Bounding an observable with 2-RDM conditions: one Be–C σ bond and four unpaired electrons of BeC at 1.80 Å

BeC, with its nuclei 1.80 Å apart along z. We keep 6 electrons in 6 localized ROHF/cc-pVDZ orbitals of the quintet, and freeze the other 4. Filled in the mean field: 1 = σ(Be–C). Half filled: 2 = sp(C), 3 = sp(Be), 4 = px(C), 5 = py(C). Empty: 6 = σ*(Be–C).

H = Σ h_pq E_pq + ½ Σ (pq|rs)(E_pq E_rs − δ_qr E_ps), where E_pq = a_p†a_q + b_p†b_q, and a and b annihilate up and down electrons. Our bounds are for this finite model, defined by these rounded integrals, with h_pq = h_qp, (pq|rs) = (qp|rs) = (rs|pq) and all others zero. Repulsion integrals under 2 were replaced by their mean field. All energies are in millihartree.
h11 = −2854, h22 = −2476, h33 = −1425, h44 = −2385, h55 = −2385, h66 = −1766, h12 = −18, h13 = 137, h16 = 330, h23 = 25, h26 = −127, h36 = −197
(11|11) = 564, (11|22) = 486, (11|33) = 239, (11|44) = 496, (11|55) = 496, (11|66) = 449, (22|22) = 582, (22|33) = 202, (22|44) = 479, (22|55) = 479, (22|66) = 378, (33|33) = 409, (33|44) = 210, (33|55) = 210, (33|66) = 292, (44|44) = 508, (44|55) = 459, (44|66) = 386, (55|55) = 508, (55|66) = 386, (66|66) = 412
(12|12) = 83, (13|13) = 8, (14|14) = 91, (15|15) = 91, (16|16) = 77, (23|23) = 2, (24|24) = 36, (25|25) = 36, (26|26) = 38, (34|34) = 4, (35|35) = 4, (36|36) = 29, (45|45) = 24, (46|46) = 21, (56|56) = 21
(11|12) = −41, (11|13) = −43, (11|16) = −104, (11|23) = 6, (11|26) = 35, (11|36) = 52, (22|12) = 60, (22|13) = −35, (22|16) = −72, (22|26) = 66, (22|36) = 41, (33|12) = −39, (33|13) = 13, (33|16) = 17, (33|23) = 4, (33|26) = −35, (33|36) = −41, (44|12) = 19, (44|13) = −36, (44|16) = −91, (44|26) = 41, (44|36) = 45, (55|12) = 19, (55|13) = −36, (55|16) = −91, (55|26) = 41, (55|36) = 45, (66|12) = −54, (66|13) = −21, (66|16) = −55, (66|23) = 4, (66|26) = 5, (66|36) = 28
(12|23) = −4, (12|26) = 25, (12|36) = −5, (13|16) = 22, (13|23) = −2, (13|26) = −12, (13|36) = −7, (14|24) = 24, (14|34) = −7, (14|46) = −20, (15|25) = 24, (15|35) = −7, (15|56) = −20, (16|23) = −6, (16|26) = −39, (16|36) = −15, (23|26) = 3, (23|36) = −3, (24|34) = −3, (24|46) = −4, (25|35) = −3, (25|56) = −4, (26|36) = 8, (34|46) = 7, (35|56) = 7

We want two-sided bounds on A = m1n6, a charge correlation of σ(Be–C) and σ*(Be–C), in the lowest quintet. Which conditions matter for it? The variational 2-RDM (two-electron reduced density matrix) lower bound, or bootstrap, is a semidefinite program. Its unknowns are the one- and two-body moments (expectation values), and it minimizes ⟨H⟩ under conditions that the true state meets. The moments that it finds, the minimizer, need not be those of any state. They can be taken real, and averaged over spin rotations and the changes of orbitals' signs that leave H unchanged. For an open shell, averaging over rotations makes the program smaller but the bound weaker. We start with the sum rules ⟨N⟩ = 6, ⟨E_pq N⟩ = 6⟨E_pq⟩ and ⟨S²⟩ = 6, and with ⟨O†O⟩ ≥ 0 for every O that removes two electrons (the P condition), adds two (Q) or moves one (G). To bound A, we minimize ⟨A⟩ or ⟨−A⟩ instead, with the ceiling ⟨H⟩ ≤ −8729.67, which is just above the energy of CI in the configurations 211110, 111111, 011112, 101112, 012111, 102111, 110112 and 112110. We build several such CI states with the help of the exact eigenvector, and pick one with a small error. At each step we try further conditions, going on to larger ones, up to a limit, if none gains much. We shortlist them by their results, and from that list keep the cheapest that narrows the range at least three quarters as much as the best. Tables also give the gain in the energy bound.

For orbital 1, say, n1 = E11, m1 = 2 − n1, q1 = n1 − 1, S1 is its spin, and z1 and s1 project on zero and single occupation. A configuration lists the number of electrons in each orbital. We compare with a trial state, here the lowest quintet eigenvector, at −8729.735. Its main configurations, with their weights rounded down, are 211110 99.1%, 111111 0.34%, 011112 0.27%, 101112 0.12%, 012111 0.04%, 102111 0.03%. Numbers are computed in floating point unless they are called proved. Proved bounds are rounded outwards. Unproved energies and gains can be off by 1 in their last digit, as we round them so that they add up. Working uses the printed numbers, an expectation value given without working uses the unrounded moments, and a 0 may be a small number rounded.

The trial state has ⟨A⟩ = 0.0185. Adding λA to H, made Hermitian, would change its energy by λ⟨A⟩ − ½χλ² to second order, with χ = 0.0829 per hartree. So actual states with a small extra energy g can shift ⟨A⟩ by about √(2χg). P, Q and G bound the energy by −8733.641, which is g = 3.971 below the ceiling, and that suggests a range of ±0.0257. Diagonalizing H + λA for all λ shows that actual quintet states within that g shift it by −0.0166 and +0.0351 at most.

Step 1. The range is 0.0074 to 0.0929, a width of 0.0855. We always look at the end that is further from the trial state's value. Here that is the upper end, the minimizer of ⟨−A⟩. We show a few of the moments, rounded, in units of 10⁻⁴. We mostly pick ones that differ a lot from the trial state's, or that A or a test below depends on.
moment | meaning | trial state | minimizer
m1 | holes in σ(Be–C) | 118 | 487
n6 | electrons in σ*(Be–C) | 126 | 482
z1 | σ(Be–C) empty | 31 | 237
m1n6 | holes in σ(Be–C) times electrons in σ*(Be–C) | 185 | 929
S1·S4 | spin correlation of σ(Be–C) and px(C) | 7 | 75
E61 | an electron from σ(Be–C) to σ*(Be–C) | 132 | 227
E41² | a pair from σ(Be–C) to px(C) | 0 | −115
Against the trial state, the minimizer changes the terms of H that move no electrons by +28.43. Among the others, it saves most on moving an electron from σ(Be–C) to σ*(Be–C) (−8.76), then a pair from σ(Be–C) to σ*(Be–C) (−8.28), then two electrons from σ(Be–C) and sp(C) to σ*(Be–C) (−3.01).

To find the numbered tests, we scan thousands of simple inequalities at the minimizer, and pick a few that it breaks, favouring short ones with a large estimated gain.

(1) While σ(Be–C) holds one electron, the other orbitals have spin 3/2 or 5/2, to make 2 in all. Then S1·S = ½(S² + S1² − (S − S1)²) is 3/2 or −1. So S1·S ≤ (3/2) s1.
⟨S1·S⟩ = ⟨¾ s1 + S1·S2 + S1·S3 + S1·S4 + S1·S5 + S1·S6⟩ = ¾(14) + (−10) + 64 + 75 + 75 + 0 = 214.5
⟨(3/2) s1 − S1·S⟩ = (3/2)(14) − 214.5 = −193.5, which is impossible. The trial state gives 2.4.

(2) An odd number of electrons in py(C) leaves a net spin. With Y = q5 and T = 2 S1 − S5, Y + 2Tz is odd, so its square is at least 1, and averaging over rotations gives 3Y² + 4T² ≥ 3.
⟨Y²⟩ = ⟨1 − s5⟩ = 10000 − 9923 = 77
⟨T²⟩ = ⟨3 s1 + ¾ s5 − 4 S1·S5⟩ = 3(14) + ¾(9923) − 4(75) ≈ 7184
⟨3Y² + 4T² − 3⟩ = 3(77) + 4(7184) − 30000 = −1033, which is impossible. The trial state gives 544.

(3) An orbital that is empty or doubly occupied acts as a spin ½ (Anderson's pseudospin), which adding a pair flips. W = ¼[(n1 − 1)(n4 − 1) − (E14² + E41²)] is a product of the pseudospins of σ(Be–C) and px(C). It is ¼ or −¾ if neither is singly occupied, and otherwise 0. So W ≤ ¼(1 − s4).
⟨¼(1 − s4) − W⟩ = ⟨¼ − ¼ q4 − ¼ s4 + ¼ m1q4 + ½ E41²⟩ = 2500 − ¼(−43) − ¼(9923) + ¼(24) + ½(−115) = −21.5, which is impossible. The trial state gives 0.

Erdahl's T2 condition is ⟨O†O + OO†⟩ ≥ 0 for any sum O of products of a creator followed by two annihilators. The three-body terms cancel. Braces limit O to some orbitals. Three sets in braces give the orbitals for each of O's three factors. Doublet or quartet limits O to that spin. We can ask that a few orbitals have a positive reduced density matrix, with only the electron numbers and spins that the other orbitals can complete. Its higher moments are new unknowns, shared with any other condition on those orbitals. The Brillouin conditions are ⟨[H, E_pq]⟩ = 0, which holds in any eigenstate.
A condition's cost is its number of Lagrange multipliers: one for an equation or inequality, and r(r + 1)/2 for each spin block with r rows, which makes 2034 for P, Q and G.
To search for good orbitals for a type of condition, we estimate the gains of many choices for the end that we look at, solve with up to three of the most promising, and list the best for that end. Other candidates may just take the orbitals of a numbered test. In all we solve with 13 conditions, and list 9.
condition | cost | energy gain | least ⟨A⟩ | greatest ⟨A⟩ | width
(2) alone | 1 | 0.169 | 0.0074 | 0.0895 | 0.0821
(1) for every choice of orbitals | 6 | 0.994 | 0.0077 | 0.0743 | 0.0666
density matrix of {1,5} | 13 | 0.331 | 0.0075 | 0.0873 | 0.0798
density matrix of {1,4} | 13 | 0.331 | 0.0075 | 0.0873 | 0.0798
Brillouin conditions | 15 | 0.000 | 0.0074 | 0.0928 | 0.0854
T2 on {1}†{1,6}{2,4,5} | 99 | 0.830 | 0.0075 | 0.0751 | 0.0676
density matrix of {1,2,5,6} | 141 | 2.503 | 0.0095 | 0.0487 | 0.0392
density matrices of {1,4,5}, {1,4,6} and {1,5,6} | 147 | 2.086 | 0.0088 | 0.0557 | 0.0469
quartet T2 on {1,2,3,6} | 300 | 0.498 | 0.0075 | 0.0820 | 0.0745
The Brillouin conditions close 0% of the energy gap, and under 1% of the range. We keep the density matrix of {1,2,5,6}.

Step 2. We look at the upper end, the minimizer of ⟨−A⟩.
moment | meaning | trial state | minimizer
m1 | holes in σ(Be–C) | 118 | 273
n6 | electrons in σ*(Be–C) | 126 | 290
z1 | σ(Be–C) empty | 31 | 100
m1n6 | holes in σ(Be–C) times electrons in σ*(Be–C) | 185 | 487
E61² | a pair from σ(Be–C) to σ*(Be–C) | −1041 | −1700

(4) The spin of px(C) can couple to σ(Be–C) only while that holds one electron, and S1·S4 is −¾ in a singlet and ¼ in a triplet. So S1·S4 ≤ ¼ s1.
⟨¼ s1 − S1·S4⟩ = ¼(73) − 36 = −17.75, which is impossible. The trial state gives 6.5.

(5) This tests the amplitude for moving an electron from σ(Be–C) to σ*(Be–C) with the T2 operators u = E42a6, v = E41a6 and w = E41a2, writing (u,v) for ⟨u†v + vu†⟩.
(u,u) = ⟨½ − ½ q2 + ½ q4 − ½ q2q4 + ½ q2n6 − ½ q4n6 − 2 S2·S4⟩ = 5000 − ½(−18) + ½(−30) − ½(−7) + ½(−45) − ½(46) − 2(2484) = −16, which is already impossible
(v,v) = ⟨½ m1 + ½ n6 + ½ m1q4 − ½ m1n6 − ½ q4n6 − 2 S1·S4⟩ = ½(273) + ½(290) + ½(41) − ½(487) − ½(46) − 2(36) = −36.5, which is already impossible
(w,w) = ⟨½ + ½ q2 − ½ q4 − ½ m1q2 + ½ m1q4 − ½ q2q4 − 2 S1·S4⟩ = 5000 + ½(−18) − ½(−30) − ½(−17) + ½(41) − ½(−7) − 2(36) = 4966.5
(u,v) = ⟨½ E21n6 + E41E24⟩ = ½(91) + (−5) = 40.5
(u,w) = ⟨½ E21E62 − ½ E41E64⟩ = ½(−485) − ½(624) = −554.5
(v,w) = ⟨½ E62 − ½ E62m1 − ½ E62q4⟩ = ½(−65) − ½(−12) − ½(−31) = −11
For O = 9u − 6v + w, (O,O) = 81(−16) + 36(−36.5) + 4966.5 − 108(40.5) + 18(−554.5) − 12(−11) = −11866.5, which is impossible. The trial state gives 3301.

T1 is like T2, but for products of three annihilators. T2′ extends T2 by letting each of its two squares add its own single annihilators, on any of the same orbitals, to O.
We solve with 14 conditions, and list 9.
condition | cost | energy gain | least ⟨A⟩ | greatest ⟨A⟩ | width
(5) alone | 1 | 0.155 | 0.0096 | 0.0458 | 0.0362
(4) alone | 1 | 0.039 | 0.0095 | 0.0477 | 0.0382
(5) with any coefficients | 6 | 0.205 | 0.0098 | 0.0448 | 0.0350
Brillouin conditions | 15 | 0.028 | 0.0095 | 0.0482 | 0.0387
(4) for every choice of orbitals | 30 | 0.054 | 0.0095 | 0.0471 | 0.0376
T2′ on {1,3} | 81 | 0.048 | 0.0096 | 0.0478 | 0.0382
density matrix of {1,2,4,6} | 141 | 1.041 | 0.0122 | 0.0304 | 0.0182
T1 on {1,4}{1,4,6}{2,4,6} | 146 | 0.713 | 0.0108 | 0.0355 | 0.0247
quartet T1 | 210 | 0.000 | 0.0095 | 0.0487 | 0.0392
We keep the density matrix of {1,2,4,6}.

For comparison, we add whole conditions to P, Q and G in place of ours.
condition | cost | energy gap | width | width with the Brillouin conditions too
all of T1 | 2695 | 0.269 | 0.0152 | 0.0152
all of T2′ | 30201 | 0.065 | 0.0093 | 0.0093

For the member of the multiplet with Sz = S, which S₊ annihilates, instead of the average over rotations, P, Q and G alone would cost 5772 and leave an energy gap of 0.000.

For the conditions that we kept, the Lagrange multipliers write A and −A as constants plus terms with nonnegative expectation values (sum-of-squares certificates, too long to print). Rounding them and the trial state, checking in exact arithmetic and rounding the result outwards proves 0.0121 ≤ ⟨A⟩ ≤ 0.0304.